A particle in a decomino

· A · ·
B C · ·
D E F G
H I J ·

A to J are unit squares. Bound the lowest eigenvalue λ of the continuum −∇² in the lettered region, with ψ = 0 on its walls. Then bound the probabilities of some well-occupied squares.

Bounds, including those on probabilities, are rounded outwards (lower ones down, upper ones up). Gaps and the probabilities' ranges come from the printed bounds.

Enlarging the region lowers λ, so the enclosing 4×4 box gives λ ≥ π²(1/16 + 1/16) ≥ 1.233. Rounding it into a disc of the same area 10 also lowers it (Faber–Krahn), so λ ≥ 2.4048²π/10 ≥ 1.816. Along a wall-to-wall chord of length ℓ, the kinetic energy is at least π²/ℓ² per unit probability. Summed over the axis-parallel chords through a point, 1/ℓ² is 1/16 + 1/16 = 1/8 in E; 1/16 + 1/9 = 25/144 in D and I; 1/9 + 1/9 = 2/9 in H; 1/16 + 1/4 = 5/16 in C and F; 1/9 + 1/4 = 13/36 in B and J; 1/16 + 1 = 17/16 in A and G. So λ ≥ π²/8 ≥ 1.233.

The inscribed 2×3 rectangle BCDEHI gives λ ≤ 13π²/36 ≤ 3.565. A better trial state mixes the normalized ground states of four rectangles, each extended by zero: u₁ on BCDEHI (2×3, level 3.565), u₂ on DEFHIJ (3×2, level 3.565), u₃ on ACEI (1×4, level 10.49) and u₄ on DEFG (4×1, level 10.49). Where they overlap, (∫uᵢuⱼ, ∫∇uᵢ·∇uⱼ) is (0.656, 1.44) for u₁u₂; (0.534, 1.65) for u₁u₃ and u₂u₄; (0.429, 0.737) for u₁u₄ and u₂u₃; (0.335, 0.415) for u₃u₄. These are rounded to the safe side, and ψ = 10u₁ + 10u₂ + u₃ + u₄ has ∫ψ² ≥ 372.39 and ∫|∇ψ|² ≤ 1118.29, so λ ≤ 3.004.

Hersch's method gives each shared edge its own number p, and adds p∫ψ² over that edge to the energy on one side and −p∫ψ² on the other, which changes nothing in total. Each square then separates into intervals with these Robin coefficients at their ends (∞ at walls), and λ is at least the lowest square's level. The table gives each interval's two coefficients and its ground state, with rounded constants and coordinates measured within the square, and adds up the exact levels, each rounded down.

square | x ends: ground state | y ends: ground state | level ≥
A | (∞, ∞): sin(πx) | (−2.73, ∞): sinh(2.71(1−y)) | 9.869 − 7.321 = 2.548
B | (∞, −0.53): sin(1.13x) | (−0.54, ∞): sin(1.12(1−y)) | 1.284 + 1.259 = 2.543
C | (0.53, ∞): sin(1.85(1−x)) | (−1.09, 2.73): sinh(0.938(1−y) + 0.36) | 3.421 − 0.881 = 2.540
D | (∞, −0.42): sin(1.25x) | (0.53, 0.54): cos(0.990y − 0.49) | 1.551 + 0.981 = 2.532
E | (0.42, 1.09): cos(1.13x − 0.36) | (0.42, 1.09): cos(1.13y − 0.36) | 1.268 + 1.268 = 2.536
F | (−1.09, 2.73): sinh(0.938(1−x) + 0.36) | (0.53, ∞): sin(1.85(1−y)) | −0.881 + 3.421 = 2.540
G | (−2.73, ∞): sinh(2.71(1−x)) | (∞, ∞): sin(πy) | −7.321 + 9.869 = 2.548
H | (∞, −0.53): sin(1.13x) | (∞, −0.53): sin(1.13y) | 1.284 + 1.284 = 2.568
I | (0.53, 0.54): cos(0.990x − 0.49) | (∞, −0.42): sin(1.25y) | 0.981 + 1.551 = 2.532
J | (−0.54, ∞): sin(1.12(1−x)) | (∞, −0.53): sin(1.13y) | 1.259 + 1.284 = 2.543

Hence λ ≥ 2.532, set by D and I. Subdividing tightens this. Each row below uses the optimal p on its grid for the lower bound, and Rayleigh–Ritz with piecewise biquadratic functions for the upper one. Graded parts grow as 1:3:5:… from both ends.

parts per side | numbers p | functions | lower | upper | gap/upper | time
1 | 12 | 25 | 2.538 | 2.703 | 6.1% | 9 ms
2 equal | 64 | 129 | 2.593 | 2.681 | 3.3% | 20 ms
4 equal | 288 | 577 | 2.632 | 2.674 | 1.6% | 40 ms
8 equal | 1216 | 2433 | 2.652 | 2.671 | 0.71% | 0.1 s
8 graded | 1216 | 2433 | 2.6598 | 2.6692 | 0.35% | 0.1 s
16 graded | 4992 | 9985 | 2.6662 | 2.6689 | 0.10% | 0.8 s

The certificate's 2.532 closes 84% of the gap between Faber–Krahn's 1.816 and the upper bound 2.6689.

Add a potential ±v where the ground state has probability P. As a trial state it gives λ(±v) ≤ λ ± vP, so with λ ≤ 2.6689, Hersch's lower bounds on λ(+v) and λ(−v) confine P.

place | v | λ(+v) ≥ | λ(−v) ≥ | proved range of P | best trial state
E | 0.5 | 2.8413 | 2.4781 | 34.4% to 38.2% | 36.3%
D | 0.5 | 2.7446 | 2.5758 | 15.1% to 18.7% | 16.9%
C | 0.5 | 2.6973 | 2.6271 | 5.6% to 8.4% | 7.0%
H | 1 | 2.7216 | 2.5951 | 5.2% to 7.4% | 6.3%